Exactly solvable pieces for the spin-1 Heisenberg model on the square-kagome lattice, J = (1, 1)

Spins 1 sit on the infinite square-kagome lattice (corner-sharing triangles around squares and octagons). Its 2D cell has six sites (A1, A2, B1 to B4), and B2(0,1) is B2 shifted by (0,1) cells. Each cell's twelve bonds form two symmetry classes:
class 1, J₁ = 1: A1–B1, A1–B2(0,1), A1–B3, A1–B4(0,1), A2–B1(−1,0), A2–B2(−1,0), A2–B3, A2–B4 (making a connected net)
class 2, J₂ = 1: B1–B2, B1–B3, B2–B4, B3–B4 (making squares)
H = Σ J Sᵢ·Sⱼ counts each bond once, with ħ = 1. Bound the ground-state energy per site, e.

Decimal bounds are rounded outwards (lower ones down, upper ones up). Gaps and percentages come from the printed numbers.

Let cₖ be the mean of ⟨S·S⟩ over class k. The classes have 4/3 and 2/3 bonds per site, so e = (4/3)c₁ + (2/3)c₂. An operator inequality on a small piece, averaged over its symmetry copies, constrains c₁ and c₂ in any state. Minimizing e under such constraints gives a lower bound. A piece's sites are numbered as listed, and a sum of spins shares its letter with its quantum number.

Single bonds allow −2 ≤ c₁, c₂ ≤ 1, so e ≥ −4, with the optimum c = (−2, −2).

Stars.
(a) On the four-arm star {A1, B1, B3, B2(0,1), B4(0,1)}, K = S₂+S₃+S₄+S₅ and T = S₁+K give S₁·K = (1/2)T(T+1) − (1/2)K(K+1) − 1, with minimum −5 at (K, T) = (4, 3) (next −4 at (3, 2), then −3 at (2, 1)). Its four bonds of class 1 give 4c₁ ≥ −5, which the last optimum's −8 violates.
(b) The four-arm star {B1, A1, B2, B3, A2(1,0)} has the levels of (a). Its bonds 1–2, 1–5 (class 1) and 1–3, 1–4 (class 2) give 2c₁ + 2c₂ ≥ −5, which the last optimum's −8 violates.
By (a) and (b), e = (1/6)(4c₁) + (1/3)(2c₁ + 2c₂) ≥ −5/6 − 5/3 = −5/2, now at c = (−5/4, −5/4).

Simplices.
(c) On the triangle {A1, B1, B3}, T = S₁+S₂+S₃ gives S₁·S₂ + S₁·S₃ + S₂·S₃ = (1/2)T(T+1) − 3, with minimum −3 at T = 0 (next −2 at 1, then 0 at 2). Its bonds 1–2, 1–3 (class 1) and 2–3 (class 2) give 2c₁ + c₂ ≥ −3, which the last optimum's −15/4 violates.
By (c), e = (2/3)(2c₁ + c₂) ≥ −2, now at c = (−3/4, −3/2).

Complete multipartite pieces gain nothing, as c = (−3/4, −3/2) still satisfies the one inequality kept for these pieces: 4c₂ ≥ −6, from equal weights on the square {B1, B4, B2, B3} (opposite corners first).

Pieces with weighted inner bonds.
(d) On the bow tie {A1, B1, B3, B2(0,1), B4(0,1)}, K = S₂+S₃, L = S₄+S₅, M = K+L and T = S₁+M give 2S₁·M + S₄·S₅ + S₂·S₃ = T(T+1) − M(M+1) + (1/2)L(L+1) + (1/2)K(K+1) − 6, with minimum −8 at (K, L, M, T) = (1, 1, 2, 1), (1, 2, 3, 2) and (2, 2, 4, 3) (next −7 at (0, 1, 1, 0) and (0, 2, 2, 1)), up to swapping like groups of sites. Its bonds 1–2, 1–3, 1–4, 1–5 (class 1) and 2–3, 4–5 (class 2), counted with their weights, give 8c₁ + 2c₂ ≥ −8, which the last optimum's −9 violates.
(e) The bow tie {B1, A1, B3, B2, A2(1,0)} has the levels of (d). Its bonds 1–2, 1–5, 2–3, 4–5 (class 1) and 1–3, 1–4 (class 2), counted with their weights, give 6c₁ + 4c₂ ≥ −8, which the last optimum's −21/2 violates.
By (d) and (e), e = (1/15)(8c₁ + 2c₂) + (2/15)(6c₁ + 4c₂) ≥ −8/15 − 16/15 = −8/5, now at c = (−4/5, −4/5).

Trial states give upper bounds.
Point the spins in a plane, with A1 at 0°, A2 at 0°, B1 at 120°, B2 at 240°, B3 at 240°, B4 at 120° in every cell. Then c₁ = cos 120° and c₂ = cos 120°, so e ≤ −1.
Put B2 and B3 down and A1, A2, B1 and B4 up in every cell. Then 4 of 8 and 4 of 4 bonds are antiparallel, so c = (0, −1) and e ≤ −2/3 < −0.6666.
On each antiparallel bond, with i up and j down, now apply exp(−2iθ SˣᵢSʸⱼ), and write s = sin θ, u = cos θ. These gates commute, and a partner of spin S shortens a site's mean spin by u^(2S). Summing 2S over a site's partners gives m = 4 (A1, A2, B1, B4) and 8 (B2, B3). With g = uᵐ⁻¹, a gated bond's ⟨S·S⟩ is multiplied by gᵢgⱼ + s(gᵢ + gⱼ), and any other's by u^(2S) for each partner that its ends don't share:
  c₁ = (1/2)u⁴ − (1/2)u¹⁰ − (1/2)su³ − (1/2)su⁷
  c₂ = −u¹⁰ − su³ − su⁷
At s = 0.21, c ≈ (−0.12998, −1.17371) and e ≤ −0.9557.
Or isolate the bonds {A1, B1}, {A2, B3} and {B2, B4}, repeated in every cell. Rotation-averaged ground states make all other bonds vanish. So e ≤ (−3 × 2)/6 = −1.

Each row keeps the pieces above it, except in the last column. Gaps run from the exact fractions above to the −1 of the coplanar state, relative to its magnitude.
pieces added | inequalities kept for these pieces (the strongest for each left side) | e ≥ | gap | e ≥ from these and single bonds
single bonds | 4 | −4.0000 | 300% | −4.0000
stars | 5 | −2.5000 | 150% | −2.5000
simplices | 1 | −2.0000 | 100% | −2.0000
complete multipartite pieces | 1 | −2.0000 | 100% | −3.6667
pieces with weighted inner bonds | 17 | −1.6000 | 60% | −1.6000
The last column also rests on:
  for complete multipartite pieces, e = (4/3)c₁ + (1/6)(4c₂) ≥ −8/3 − 1 = −11/3
Of the inequalities kept in all rows together, 18 aren't printed above, as no bound in the table needs them.

So −1.6000 ≤ e ≤ −1.0000. The coplanar state, with c = (−1/2, −1/2), leaves slack 3 in (d) and 3 in (e). Multiplied by 1/15 and 2/15, that is 33% and 67% of the gap of 3/5. With e ≤ −1, single bonds and the lettered inequalities force −1.250 ≤ c₁ ≤ 0.250.

Varying J₂ alone also uses:
  3c₁ + 4c₂ ≥ −7, from weights 2 (1–2, 1–3, 1–4) and 1 (3–4) on the tailed triangle {B1, B2, A1, B3}
The bound is then a broken line:
J₂ | optimal c | e ≥
0 to 1/2 | (−5/4, 1) | −5/3 + (2/3)J₂
1/2 to 4/3 | (−4/5, −4/5) | −16/15 − (8/15)J₂
4/3 to 2 | (−1/3, −3/2) | −4/9 − J₂